A sum of squares for spinless fermions on a graph of five sites and five bonds

The c are fermion operators, and n = c†c. There are N particles. Enclose the lowest eigenvalue E₀ of
  H = 4n₁n₂ + 4n₂n₃ + 2n₂n₄ + 2n₂n₅ + 2n₄n₅ + (2c†₁c₂ + 2c†₂c₃ + 2c†₂c₄ + 2c†₂c₅ + c†₄c₅ + h.c.); N = 2

Bounds are rounded outwards (lower ones down, upper ones up). Unless stated otherwise, percentages come from the rounded numbers as printed.

The aim is to write the energy as a constant plus squares A†A, whose means cannot be negative. H is unchanged by complex conjugation and the site permutations (1 3) and (4 5). Average the ground state over the group that these generate, and write ≃ between operators that then have equal means. Then H ≃ 8c†₁c₂ + 8c†₂c₄ + 2c†₄c₅ + 8n₁n₂ + 4n₂n₄ + 2n₄n₅. Take
  A₁ = 5n₅c₂ + 6n₅c₄
    A₁†A₁ = 25n₂n₅ + 36n₄n₅ + (30n₅c†₂c₄ + h.c.) ≃ 25n₂n₄ + 36n₄n₅ + 60n₄c†₂c₅
  A₂ = 5c₁ + 9c₂ + 5c₃ + 4c₄ + 4c₅ − 9n₁c₂ + 9n₃c₂ − 4n₄c₅ + 3n₅c₂
    A₂†A₂ = 25n₁ + 81n₂ + 25n₃ + 16n₄ + 16n₅ − 81n₁n₂ + 243n₂n₃ + 63n₂n₅ − 16n₄n₅ − 162n₁n₂n₃ − 54n₁n₂n₅ + 54n₂n₃n₅ + (45c†₁c₂ + 25c†₁c₃ + 20c†₁c₄ + 20c†₁c₅ + 45c†₂c₃ + 36c†₂c₄ + 36c†₂c₅ + 20c†₃c₄ + 20c†₃c₅ + 16c†₄c₅ − 45n₁c†₂c₃ − 36n₁c†₂c₄ − 36n₁c†₂c₅ + 45n₃c†₁c₂ + 36n₃c†₂c₄ + 36n₃c†₂c₅ − 20n₄c†₁c₅ − 36n₄c†₂c₅ − 20n₄c†₃c₅ + 15n₅c†₁c₂ + 15n₅c†₂c₃ + 12n₅c†₂c₄ + 36n₁n₄c†₂c₅ − 36n₃n₄c†₂c₅ + h.c.) ≃ 50n₁ + 81n₂ + 32n₄ + 180c†₁c₂ + 50c†₁c₃ + 160c†₁c₄ + 144c†₂c₄ + 32c†₄c₅ + 162n₁n₂ + 63n₂n₄ − 16n₄n₅ + 60n₄c†₁c₂ − 80n₄c†₁c₅ − 48n₄c†₂c₅ − 162n₁n₂n₃
  A₃ = 5c†₁ − 10c†₂ + 5c†₃ + 4c†₄ + 4c†₅ + 3n₅c†₂ − 4n₅c†₄
    A₃†A₃ = 182 − 25n₁ − 100n₂ − 25n₃ − 16n₄ − 83n₅ + 51n₂n₅ + 16n₄n₅ + (50c†₁c₂ − 25c†₁c₃ − 20c†₁c₄ − 20c†₁c₅ + 50c†₂c₃ + 40c†₂c₄ + 28c†₂c₅ − 20c†₃c₄ − 20c†₃c₅ − 15n₅c†₁c₂ + 20n₅c†₁c₄ − 15n₅c†₂c₃ − 40n₅c†₂c₄ + 20n₅c†₃c₄ + h.c.) ≃ 182 − 50n₁ − 100n₂ − 99n₄ + 200c†₁c₂ − 50c†₁c₃ − 160c†₁c₄ + 136c†₂c₄ + 51n₂n₄ + 16n₄n₅ − 60n₄c†₁c₂ + 80n₄c†₁c₅ − 80n₄c†₂c₅
  A₄ = 4n₅ + 3c†₅c₂ + 4c†₅c₄ (a G condition, as squares of one-body operators are called)
    A₄†A₄ = 9n₂ + 16n₄ + 16n₅ − 9n₂n₅ − 16n₄n₅ + (12c†₂c₄ + 12c†₂c₅ + 16c†₄c₅ − 12n₅c†₂c₄ + h.c.) ≃ 9n₂ + 32n₄ + 48c†₂c₄ + 32c†₄c₅ − 9n₂n₄ − 16n₄n₅ − 24n₄c†₂c₅
Let W = 3A₁†A₁ + A₂†A₂ + A₃†A₃ + 2A₄†A₄, and compare it with the energy term by term:
operator | coefficient in W | in 48H
c†₁c₂ | 180 + 200 = 380 | 384
c†₂c₄ | 144 + 136 + 2·48 = 376 | 384
c†₄c₅ | 32 + 2·32 = 96 | 96
n₁n₂ | 162 | 384
n₂n₄ | 3·25 + 63 + 51 + 2·(−9) = 171 | 192
n₄n₅ | 3·36 − 16 + 16 + 2·(−16) = 76 | 96
n₄c†₂c₅ | 3·60 − 48 − 80 + 2·(−24) = 4 | 0
n₁ | 50 − 50 = 0 | 0
c†₁c₃ | 50 − 50 = 0 | 0
c†₁c₄ | 160 − 160 = 0 | 0
n₄c†₁c₂ | 60 − 60 = 0 | 0
n₄c†₁c₅ | −80 + 80 = 0 | 0
n₄ | 32 − 99 + 2·32 = −3 | 0
n₂ | 81 − 100 + 2·9 = −1 | 0
n₁n₂n₃ | −162 | 0
1 | 182 | 0
So 48H ≃ W − 182 + n₂ + 3n₄ + 4c†₁c₂ + 8c†₂c₄ + 222n₁n₂ + 21n₂n₄ + 20n₄n₅ − 4n₄c†₂c₅ + 162n₁n₂n₃. As ⟨W⟩ ≥ 0 and products of n's have means in [0, 1] and the other terms in [−½, ½], E₀ ≥ (−182 − 2 − 4 − 2)/48 = −95/24 ≥ −3.9584.

For an upper bound, take the state (unnormalized; a ket lists its sites' occupations, and its own creation operators stand in the order of those sites):
  3|10010⟩ − 3|10001⟩ − 4|01010⟩ + 4|01001⟩ + 3|00110⟩ − 3|00101⟩ − 3|00011⟩ on sites 1, 2, 3, 4 and 5, with ⟨c†₁c₂⟩ = ⟨c†₂c₃⟩ = −24/77, ⟨c†₂c₄⟩ = ⟨c†₂c₅⟩ = −12/77, ⟨c†₄c₅⟩ = −34/77, ⟨n₁n₂⟩ = ⟨n₂n₃⟩ = 0, ⟨n₂n₄⟩ = ⟨n₂n₅⟩ = 16/77, ⟨n₄n₅⟩ = 9/77
This gives 8·(−24/77) + 8·(−12/77) + 2·(−34/77) = −356/77 from the hopping and 4·(16/77) + 2·(9/77) = 82/77 from the interaction. So ⟨H⟩ = −274/77 ≤ −3.5584.

Hence −3.9584 ≤ E₀ ≤ −3.5584, a gap of 8.7% of the energy that the trial state gains by hopping (4.623). Numerically (uncertified) E₀ ≈ −3.5616, so the lower bound has over 99% of the slack. Of the unrounded lower bound's slack in the ground state, in shares rounded to add up, the squares in turn hold 2%, 3%, 19%, under 1%, and the leftover terms 76%.